A Delsarte–Yudin test of orthogonal simplices with 4, 6 and 6 vertices as a ground state of −r on S¹²

N = 16 classical particles lie on the unit sphere in ℝ¹³, and r is the chord between two. The energy E sums −r over all 120 pairs, and E₀ is its minimum. The candidate is the vertices of regular simplices of 4, 6 and 6 points, centred at 0 in mutually orthogonal subspaces.

Bounds are rounded outwards (lower ones down, upper ones up). Unlike other decimals, differences from a bound (also as percentages) use its printed value.

The simplices contain 6 pairs with inner product −1/3 and 30 pairs with inner product −1/5, and the other 84 pairs are orthogonal.

With t = x·y = 1 − r²/2, a pair has f(t) = −(2 − 2t)^(1/2). The zonal polynomials of S¹² are P₁ = t, P₂ = (13t² − 1)/12, P₃ = (5t³ − t)/4, P₄ = (85t⁴ − 30t² + 1)/56, P₅ = (323t⁵ − 170t³ + 15t)/168, … Decimals are calculated from unrounded values, and then rounded.
t | partners n (mean) | f | P₂ | P₃ | P₄ | P₅
−1/3 | 3/4 | −1.6329932 | 1/27 | 1/27 | −13/567 | −1/5103
−1/5 | 15/4 | −1.5491933 | −1/25 | 1/25 | −1/875 | −227/21875
0 | 21/2 | −1.4142136 | −1/12 | 0 | 1/56 | 0
So E/N = ½ Σ n f = −10.941731. The candidate's structure factors S_k = 1 + Σ n P_k are S₁ = 0, S₂ = 1/360, S₃ = 53/45, S₄ = 12593/10800, S₅ = 0.96094, so it's a 1-design. Any configuration's S_k are sums of squares, and for h = Σ c_k P_k,
2E/N = 16c₀ − h(1) + Σ n (f − h) + Σ_(k≥1) c_k S_k.
A bound needs h ≤ f and c₁, c₂, … ≥ 0.

Interpolating f at its own −1/3, −1/3, −1/5, −1/5, 0, 0 gives Newton coefficients −1.6329932, 0.61237244, 0.1209468, 0.049067408, 0.028470242, 0.018976881, and h = −1.3998706 + 0.72569583 P₁ + 0.17899213 P₂ + 0.077881294 P₃ + 0.032092775 P₄ + 0.0098703282 P₅. It proves E₀/N ≥ −11.01130, and misses the candidate by (c₂S₂ + c₃S₃ + c₄S₄ + c₅S₅)/2 ≈ 0.0696.

In an ideal 2-design, the 15 partners would have Σt = −1, Σt² = 3/13. Radau quadrature puts them at −1 and the root of 91t + 5, with weights 0.19, 14.81. The divided differences of f at −1, −5/91, −5/91 are
order 0: −2, −1.4525461, −1.4525461
order 1: 0.57928264, 0.68844632
order 2: 0.11551041
Newton's products expand as
t + 1 = 1 + P₁
(t + 1)(t + 5/91) = 12/91 + (96/91) P₁ + (12/13) P₂
So h = −1.4054852 + 0.70113977 P₁ + 0.10662499 P₂. The slack f − h = (t + 1)(t + 5/91)² f⁽³⁾(ξ)/6 is nonnegative, like every derivative of f. Hence E₀/N ≥ (16c₀ − h(1))/2 ≈ (16 × (−1.4054852) − (−0.59772))/2, and
−10.94503 ≤ E₀/N ≤ −10.94173.

These bounds differ by 0.00330, which is 0.74% of the 0.445 saved over random positions. Of the slack, 25.7% comes from t = −1/3, 44.7% from t = −1/5, 25.1% from t = 0 and 4.5% from S₂. The candidate is not a ground state: numerical descent reaches a verified E/N ≤ −10.941801, which is below the candidate's E/N by 7.0×10⁻⁵, or 2.1% of the gap. So −10.94503 ≤ E₀/N ≤ −10.941801.

Lower degrees give −10.955 (degree 1, contacts at −0.067).